Bounding an observable with 2-RDM conditions: three C–H σ bonds of methylcyclopropane

Methylcyclopropane (C₄H₈, SMILES CC1CC1, with its heavy atoms numbered from the left). Bond lengths in Å: C1–H5, C1–H6, C1–H7 1.09. We keep 6 electrons in 6 atom-centred combinations of RHF/6-31G* orbitals, and freeze the other 26. They are 1 = sp(C1→H6), 2 = s(H6), 3 = sp(C1→H5), 4 = s(H5), 5 = sp(C1→H7), 6 = s(H7).

H = Σ h_pq E_pq + ½ Σ (pq|rs)(E_pq E_rs − δ_qr E_ps), where E_pq = a_p†a_q + b_p†b_q, and a and b annihilate up and down electrons. Our bounds are for this finite model, defined by these rounded integrals, with h_pq = h_qp, (pq|rs) = (qp|rs) = (rs|pq) and all others zero. Repulsion integrals under 8 were replaced by their mean field. All energies are in millihartree.
h11 = −2866, h22 = −2138, h33 = −2869, h44 = −2147, h55 = −2869, h66 = −2147, h12 = −379, h13 = −86, h14 = −66, h15 = −86, h16 = −66, h23 = −66, h24 = −49, h25 = −66, h26 = −49, h34 = −384, h35 = −89, h36 = −65, h45 = −65, h46 = −48, h56 = −384
(11|11) = 790, (11|22) = 494, (11|33) = 648, (11|44) = 377, (11|55) = 648, (11|66) = 377, (22|22) = 815, (22|33) = 378, (22|44) = 264, (22|55) = 378, (22|66) = 264, (33|33) = 791, (33|44) = 493, (33|55) = 649, (33|66) = 378, (44|44) = 812, (44|55) = 378, (44|66) = 264, (55|55) = 791, (55|66) = 493, (66|66) = 812
(12|12) = 15, (13|13) = 67, (15|15) = 67, (34|34) = 15, (35|35) = 67, (56|56) = 15
(11|13) = 29, (11|14) = 18, (11|15) = 29, (11|16) = 18, (11|34) = −22, (11|35) = −20, (11|36) = 17, (11|45) = 17, (11|56) = −22, (22|12) = 25, (22|13) = 24, (22|14) = 13, (22|15) = 24, (22|16) = 13, (22|23) = −17, (22|25) = −17, (22|34) = −8, (22|35) = −20, (22|56) = −8, (33|12) = −22, (33|13) = 29, (33|15) = −20, (33|16) = 17, (33|23) = 18, (33|25) = 17, (33|35) = 30, (33|36) = 18, (33|56) = −22, (44|12) = −8, (44|13) = 24, (44|14) = −17, (44|15) = −20, (44|23) = 13, (44|34) = 26, (44|35) = 24, (44|36) = 12, (44|45) = −17, (55|12) = −22, (55|13) = −20, (55|14) = 17, (55|15) = 29, (55|23) = 17, (55|25) = 18, (55|34) = −22, (55|35) = 30, (55|45) = 18, (66|12) = −8, (66|13) = −20, (66|15) = 24, (66|16) = −17, (66|25) = 13, (66|35) = 24, (66|36) = −17, (66|45) = 12, (66|56) = 26

We want two-sided bounds on A = s1, the probability that sp(C1→H6) is singly occupied, in the lowest singlet. Which conditions matter for it? The variational 2-RDM (two-electron reduced density matrix) lower bound, or bootstrap, is a semidefinite program. Its unknowns are the one- and two-body moments (expectation values), and it minimizes ⟨H⟩ under conditions that the true state meets. The moments that it finds, the minimizer, need not be those of any state. They can be taken real, and averaged over spin rotations. We start with the sum rules ⟨N⟩ = 6, ⟨E_pq N⟩ = 6⟨E_pq⟩ and ⟨S²⟩ = 0, and with ⟨O†O⟩ ≥ 0 for every O that removes two electrons (the P condition), adds two (Q) or moves one (G). To bound A, we minimize ⟨A⟩ or ⟨−A⟩ instead, with the ceiling ⟨H⟩ ≤ −10758.58, which is just above the energy of the trial state. At each step we try further conditions, going on to larger ones, up to a limit, if none gains much. We shortlist them by their results, and from that list keep the cheapest that narrows the range at least three quarters as much as the best. Tables also give the gain in the energy bound.

For orbital 1, say, α1 = a1†a1, β1 = b1†b1, α1′ = 1 − α1, n1 = E11, m1 = 2 − n1, q1 = n1 − 1, S1 is its spin, and s1 projects on single occupation. A configuration lists the number of electrons in each orbital. We compare with a trial state, here the lowest singlet eigenvector, at −10758.591. Its main configurations, with their weights rounded down, are 111111 19.9%, 111120 8.7%, 112011 8.7%, 201111 8.6%, 021111 5.4%, 110211 5.3%. Numbers are computed in floating point unless they are called proved. Proved bounds are rounded outwards. Unproved energies and gains can be off by 1 in their last digit, as we round them so that they add up. Working uses the printed numbers, an expectation value given without working uses the unrounded moments, and a 0 may be a small number rounded.

The trial state has ⟨A⟩ = 0.5838. Adding λA to H, made Hermitian, would change its energy by λ⟨A⟩ − ½χλ² to second order, with χ = 0.287 per hartree. So actual states with a small extra energy g can shift ⟨A⟩ by about √(2χg). P, Q and G bound the energy by −10761.810, which is g = 3.230 below the ceiling, and that suggests a range of ±0.0431. Diagonalizing H + λA for all λ shows that actual singlet states within that g shift it by −0.0433 and +0.0427 at most.

Step 1. The range is 0.5466 to 0.6307, a width of 0.0841. We always look at the end that is further from the trial state's value. Here that is the upper end, the minimizer of ⟨−A⟩. We show a few of the moments, rounded, in units of 10⁻⁴. We mostly pick ones that differ a lot from the trial state's, or that A or a test below depends on.
moment | meaning | trial state | minimizer
q1 | excess electrons in sp(C1→H6) | 869 | 727
q2 | excess electrons in s(H6) | −869 | −727
s1 | sp(C1→H6) singly occupied | 5838 | 6307
s2 | s(H6) singly occupied | 5834 | 6304
S1·S2 | spin correlation of sp(C1→H6) and s(H6) | −4361 | −4725
S2·S4 | spin correlation of s(H6) and s(H5) | 120 | 166
E21² | a pair from sp(C1→H6) to s(H6) | 4040 | 3608
Against the trial state, the minimizer changes the terms of H that move no electrons by −18.02. Among the others, it saves most on moving a pair from sp(C1→H6) to s(H6) (−0.65), then a pair from sp(C1→H6) to sp(C1→H5) (−0.35), then a pair from sp(C1→H6) to sp(C1→H7) (−0.35).

In the first two steps we search separately for broken equations ⟨[H, E_pq]⟩ = 0, and may reserve a numbered test for one of them, even if other kinds of test promise more. To find the other numbered tests, we scan thousands of simple inequalities at the minimizer, and pick a few that it breaks, favouring short ones with a large estimated gain.

(1) An eigenstate's energy doesn't change to first order when s(H6) is rotated into sp(C1→H6), so ⟨[H, E12]⟩ = 0. We write out the commutator's largest terms, with the moments as plain numbers, and add the others last.
⟨[H, E12]⟩ = ⟨304 E21 − 291 E21n2 − 266 E21m1 + 67 E31E23 + 67 E51E25 + 426.5 q1 − 426.5 q2 + …⟩ = 304(0.9581) − 291(0.4311) − 266(0.4311) + 67(−0.5222) + 67(−0.5222) + 426.5(0.0727) − 426.5(−0.0727) + (−58) ≈ −14.82, which is impossible.

Erdahl's T2 condition is ⟨O†O + OO†⟩ ≥ 0 for any sum O of products of a creator followed by two annihilators. The three-body terms cancel.
(2) This tests the spins and occupations of sp(C1→H6), s(H6) and s(H5) with the T2 operators u = b2†a1a2, v = b4†a1a4 and w = b6†a1a6, writing (u,v) for ⟨u†v + vu†⟩.
(u,u) = ⟨α1α2β2′ + α1′α2′β2⟩ = ⟨½ s2 + ⅔ S1·S2⟩ = ½(6304) + ⅔(−4725) = 2
(v,v) = ⟨α1α4β4′ + α1′α4′β4⟩ = ⟨½ s4 + ⅔ S1·S4⟩ = ½(5899) + ⅔(−169) ≈ 2837
(w,w) = ⟨α1α6β6′ + α1′α6′β6⟩ = ⟨½ s6 + ⅔ S1·S6⟩ = ½(5899) + ⅔(−169) ≈ 2837
(u,v) = ⟨−a2†b4†b2a4⟩ = ⟨⅔ S2·S4⟩ = ⅔(166) ≈ 111
(u,w) = ⟨−a2†b6†b2a6⟩ = ⟨⅔ S2·S6⟩ = ⅔(166) ≈ 111
(v,w) = ⟨−a4†b6†b4a6⟩ = ⟨⅔ S4·S6⟩ = ⅔(141) = 94
For O = 20u − v − w, (O,O) = 400(2) + 2837 + 2837 − 40(111) − 40(111) + 2(94) = −2218, which is impossible. The trial state gives 3088.

T1 is like T2, but for products of three annihilators.
(3) This tests the amplitude for moving an electron from sp(C1→H6) to s(H5) with the T1 operators u = b2a3a4, v = a1a2b3 and w = a2a3b4.
(u,u) = ⟨β2α3α4 + β2′α3′α4′⟩ = ⟨¼ + ¼ q2q3 + ¼ q2q4 + ¼ q3q4 − ⅓ S2·S3 − ⅓ S2·S4 + ⅓ S3·S4⟩ = 2500 + ¼(96) + ¼(−100) + ¼(−4096) − ⅓(−168) − ⅓(166) + ⅓(−4420) ≈ 2.3
(v,v) = ⟨α1α2β3 + α1′α2′β3′⟩ = ⟨¼ + ¼ q1q2 + ¼ q1q3 + ¼ q2q3 + ⅓ S1·S2 − ⅓ S1·S3 − ⅓ S2·S3⟩ = 2500 + ¼(−3688) + ¼(−99) + ¼(96) + ⅓(−4725) − ⅓(166) − ⅓(−168) ≈ 2.9
(w,w) = ⟨α2α3β4 + α2′α3′β4′⟩ = ⟨¼ + ¼ q2q3 + ¼ q2q4 + ¼ q3q4 + ⅓ S2·S3 − ⅓ S2·S4 − ⅓ S3·S4⟩ = 2500 + ¼(96) + ¼(−100) + ¼(−4096) + ⅓(−168) − ⅓(166) − ⅓(−4420) = 2837
(u,v) = 0
(u,w) = ⟨−a2†b4†b2a4⟩ = ⟨⅔ S2·S4⟩ = ⅔(166) ≈ 111
(v,w) = ⟨−a3†b4†b3a1⟩ = ⟨−⅙ E41 − ⅙ E41q3 − ⅓ E31E43⟩ = −⅙(44) − ⅙(81) − ⅓(−236) ≈ 58
For O = 20u + 9v − w, (O,O) = 400(2.3) + 81(2.9) + 2837 + 360(0) − 40(111) − 18(58) ≈ −1492, which is impossible. The trial state gives 2304.

T2′ extends T2 by letting each of its two squares add its own single annihilators, on any of the same orbitals, to O. Braces limit O to some orbitals. Three sets in braces give the orbitals for each of O's three factors. Doublet or quartet limits O to that spin. We can ask that a few orbitals have a positive reduced density matrix, with only the electron numbers and spins that the other orbitals can complete. Its higher moments are new unknowns, shared with any other condition on those orbitals. The Brillouin conditions are ⟨[H, E_pq]⟩ = 0, which holds in any eigenstate.
A condition's cost is its number of Lagrange multipliers: one for an equation or inequality, and r(r + 1)/2 for each spin block with r rows, which makes 2034 for P, Q and G.
To search for good orbitals for a type of condition, we estimate the gains of many choices for the end that we look at, solve with up to three of the most promising, and list the best for that end. Other candidates may just take the orbitals of a numbered test. In all we solve with 18 conditions, and list 10.
condition | cost | energy gain | least ⟨A⟩ | greatest ⟨A⟩ | width
(2) alone | 1 | 0.005 | 0.5466 | 0.6296 | 0.0830
(1) alone | 1 | 0.000 | 0.5473 | 0.6300 | 0.0827
(3) with any coefficients | 6 | 0.042 | 0.5466 | 0.6301 | 0.0835
T1 on {2}{3}{1,4} | 13 | 0.068 | 0.5466 | 0.6299 | 0.0833
Brillouin conditions | 15 | 0.000 | 0.5473 | 0.6298 | 0.0825
quartet T1 on {1,2,3,5,6} | 55 | 0.080 | 0.5468 | 0.6302 | 0.0834
T2′ on {1,2} | 81 | 0.000 | 0.5466 | 0.6307 | 0.0841
density matrix of {1,3,4} | 105 | 0.326 | 0.5476 | 0.6276 | 0.0800
T2 on {2,4,6}†{1}{2,4,6} | 216 | 0.091 | 0.5466 | 0.6287 | 0.0821
T2′ on {1,3}†{2,4}{1,3,4} | 520 | 0.549 | 0.5477 | 0.6252 | 0.0775
The Brillouin conditions close 0% of the energy gap, and 2% of the range. We keep T2′ on {1,3}†{2,4}{1,3,4}.

Step 2. We look at the upper end, the minimizer of ⟨−A⟩.
moment | meaning | trial state | minimizer
s1 | sp(C1→H6) singly occupied | 5838 | 6252
S1·S2 | spin correlation of sp(C1→H6) and s(H6) | −4361 | −4677
S1·S5 | spin correlation of sp(C1→H6) and sp(C1→H7) | 119 | 164
S5·S6 | spin correlation of sp(C1→H7) and s(H7) | −4362 | −4418
E21² | a pair from sp(C1→H6) to s(H6) | 4040 | 3654

(4) This tests the spins and occupations of sp(C1→H6), sp(C1→H7) and s(H7) with the T2 operators u = b5†a5a6, v = b1†a1a6 and w = b3†a3a6.
(u,u) = ⟨α5β5′α6 + α5′β5α6′⟩ = ⟨½ s5 + ⅔ S5·S6⟩ = ½(5897) + ⅔(−4418) ≈ 3.2
(v,v) = ⟨α1β1′α6 + α1′β1α6′⟩ = ⟨½ s1 + ⅔ S1·S6⟩ = ½(6252) + ⅔(−167) ≈ 3015
(w,w) = ⟨α3β3′α6 + α3′β3α6′⟩ = ⟨½ s3 + ⅔ S3·S6⟩ = ½(5869) + ⅔(−149) ≈ 2835
(u,v) = ⟨−a1†b5†b1a5⟩ = ⟨⅔ S1·S5⟩ = ⅔(164) ≈ 109
(u,w) = ⟨−a3†b5†b3a5⟩ = ⟨⅔ S3·S5⟩ = ⅔(145) ≈ 97
(v,w) = ⟨−a1†b3†b1a3⟩ = ⟨⅔ S1·S3⟩ = ⅔(137) ≈ 91
For O = 20u − v − w, (O,O) = 400(3.2) + 3015 + 2835 − 40(109) − 40(97) + 2(91) = −928, which is impossible. The trial state gives 3781.

(5) This tests the amplitude for moving an electron from s(H6) to sp(C1→H7) with the T2 operators u = E15a6, v = E16a5 and w = E16a2.
(u,u) = ⟨½ − ½ q1q5 − ½ q1q6 + ½ q5q6 − 2 S1·S5⟩ = 2624
(v,v) = ⟨½ − ½ q1q5 − ½ q1q6 + ½ q5q6 − 2 S1·S6⟩ = 3287
(w,w) = ⟨½ − ½ q1q2 − ½ q1q6 + ½ q2q6 − 2 S1·S6⟩ = 7106
(u,v) = ⟨−¼ + ¼ q1q5 + ¼ q1q6 − ¼ q5q6 + S1·S5 + S1·S6 − S5·S6⟩ = 2939
(u,w) = ⟨−½ E12E51 + ½ E62E56⟩ = 262
(v,w) = ⟨−½ E52q1 + ½ E52q6⟩ = −90
For O = 20u − 18v − w, (O,O) = 400(2624) + 324(3287) + 7106 − 720(2939) − 40(262) + 36(−90) = −8106, which is impossible. The trial state gives 17516.

A triangle inequality says that the probabilities of an occupation pattern on three spin orbitals and of its opposite have a nonnegative sum.
We solve with 14 conditions, and list 10. From a long list like this one we also drop some at random, but never the best of all for that end.
condition | cost | energy gain | least ⟨A⟩ | greatest ⟨A⟩ | width
(5) alone | 1 | 0.021 | 0.5477 | 0.6248 | 0.0771
(4) with any coefficients | 6 | 0.051 | 0.5479 | 0.6246 | 0.0767
T2 on {1}†{6}{2,5} | 13 | 0.043 | 0.5477 | 0.6246 | 0.0769
Brillouin conditions | 15 | 0.022 | 0.5485 | 0.6243 | 0.0758
quartet T1 | 210 | 0.119 | 0.5485 | 0.6242 | 0.0757
T2 on {1,3,5}†{6}{1,3,5} | 216 | 0.059 | 0.5479 | 0.6245 | 0.0766
all triangle inequalities | 440 | 0.000 | 0.5477 | 0.6252 | 0.0775
doublet T1 on {2,6}{1,2,5,6}{1,3,5,6} | 465 | 0.748 | 0.5512 | 0.6174 | 0.0662
T2 on {1,5}†{1,5}{2,3,5,6} | 570 | 0.508 | 0.5494 | 0.6195 | 0.0701
quartet T2 on {1,2,3,4,5,6}†{1,5,6}{2,5,6} | 666 | 0.530 | 0.5498 | 0.6192 | 0.0694
We keep doublet T1 on {2,6}{1,2,5,6}{1,3,5,6}.

Step 3. We look at the upper end, the minimizer of ⟨−A⟩.
moment | meaning | trial state | minimizer
s1 | sp(C1→H6) singly occupied | 5838 | 6174
s2 | s(H6) singly occupied | 5834 | 6169
S1·S2 | spin correlation of sp(C1→H6) and s(H6) | −4361 | −4614
E64 | an electron from s(H5) to s(H7) | 162 | 198
E21² | a pair from sp(C1→H6) to s(H6) | 4040 | 3721

We solve with 12 conditions, and list 5.
condition | cost | energy gain | least ⟨A⟩ | greatest ⟨A⟩ | width
Brillouin conditions | 15 | 0.020 | 0.5519 | 0.6165 | 0.0646
T1 on {3,4,5,6} | 220 | 0.385 | 0.5555 | 0.6142 | 0.0587
T2 on {3,5,6}†{3,5}{1,4,6} | 837 | 0.252 | 0.5540 | 0.6155 | 0.0615
density matrix of {1,3,4,5} | 860 | 0.781 | 0.5592 | 0.6102 | 0.0510
T2′ on {3,4,6}†{3,6}{3,4,5,6} | 1110 | 0.347 | 0.5551 | 0.6145 | 0.0594
We keep the density matrix of {1,3,4,5}.

Step 4. We look at the upper end, the minimizer of ⟨−A⟩.
moment | meaning | trial state | minimizer
s1 | sp(C1→H6) singly occupied | 5838 | 6102
S1·S2 | spin correlation of sp(C1→H6) and s(H6) | −4361 | −4561
E21² | a pair from sp(C1→H6) to s(H6) | 4040 | 3789
E51² | a pair from sp(C1→H6) to sp(C1→H7) | −53 | −87
E61E52 | electrons from sp(C1→H6) to s(H7) and from s(H6) to sp(C1→H7) | 81 | 136

(6) This tests the amplitude for moving two electrons from sp(C1→H6) and s(H6) to sp(C1→H7) and s(H7) with the T1 operators u = a1a2a3 and v = a3a5a6.
(u,u) = ⟨α1α2α3 + α1′α2′α3′⟩ = ⟨¼ + ¼ q1q2 + ¼ q1q3 + ¼ q2q3 + ⅓ S1·S2 + ⅓ S1·S3 + ⅓ S2·S3⟩ = 2500 + ¼(−3890) + ¼(−119) + ¼(114) + ⅓(−4561) + ⅓(135) + ⅓(−143) = 3.25
(v,v) = ⟨α3α5α6 + α3′α5′α6′⟩ = ⟨¼ + ¼ q3q5 + ¼ q3q6 + ¼ q5q6 + ⅓ S3·S5 + ⅓ S3·S6 + ⅓ S5·S6⟩ = 2500 + ¼(−127) + ¼(122) + ¼(−4141) + ⅓(126) + ⅓(−135) + ⅓(−4374) = 2.5
(u,v) = ⟨a5†a6†a2a1⟩ = ⟨⅙ E51E62 − ⅙ E61E52⟩ = ⅙(111) − ⅙(136) ≈ −4.2
For O = u + v, (O,O) = 3.25 + 2.5 + 2(−4.2) = −2.65, which is impossible. The trial state gives 1.8.

We solve with 22 conditions, and list 10.
condition | cost | energy gain | least ⟨A⟩ | greatest ⟨A⟩ | width
(6) with any coefficients | 3 | 0.065 | 0.5600 | 0.6097 | 0.0497
Brillouin conditions | 15 | 0.004 | 0.5597 | 0.6097 | 0.0500
density matrix of {1,2,5} | 105 | 0.019 | 0.5593 | 0.6100 | 0.0507
T2 on {1,2,3} | 423 | 0.000 | 0.5592 | 0.6102 | 0.0510
all triangle inequalities | 440 | 0.000 | 0.5592 | 0.6102 | 0.0510
T1 on {1,3,5}{1,2,4,6}{1,3,5,6} | 1312 | 0.490 | 0.5647 | 0.6037 | 0.0390
doublet T2 on {3,4,5,6}†{3,4,6}{3,5,6} | 1596 | 0.069 | 0.5601 | 0.6095 | 0.0494
all of T1 | 2695 | 0.783 | 0.5696 | 0.5988 | 0.0292
doublet T2 on {1,2,3,4,5,6}†{3,5,6}{3,4,5,6} | 4095 | 0.197 | 0.5613 | 0.6078 | 0.0465
T2 on {1,2,3,4,5,6}†{1,2,6}{2,5,6} | 4236 | 0.303 | 0.5623 | 0.6063 | 0.0440
We keep all of T1.

For comparison, we add whole conditions to P, Q and G in place of ours.
condition | cost | energy gap | width | width with the Brillouin conditions too
all of T1 | 2695 | 0.391 | 0.0304 | 0.0298
all of T2′ | 30201 | 0.032 | 0.0099 | 0.0097

For the conditions that we kept, the Lagrange multipliers write A and −A as constants plus terms with nonnegative expectation values (sum-of-squares certificates, too long to print). Rounding them and the trial state, checking in exact arithmetic and rounding the result outwards proves 0.5696 ≤ ⟨A⟩ ≤ 0.5988.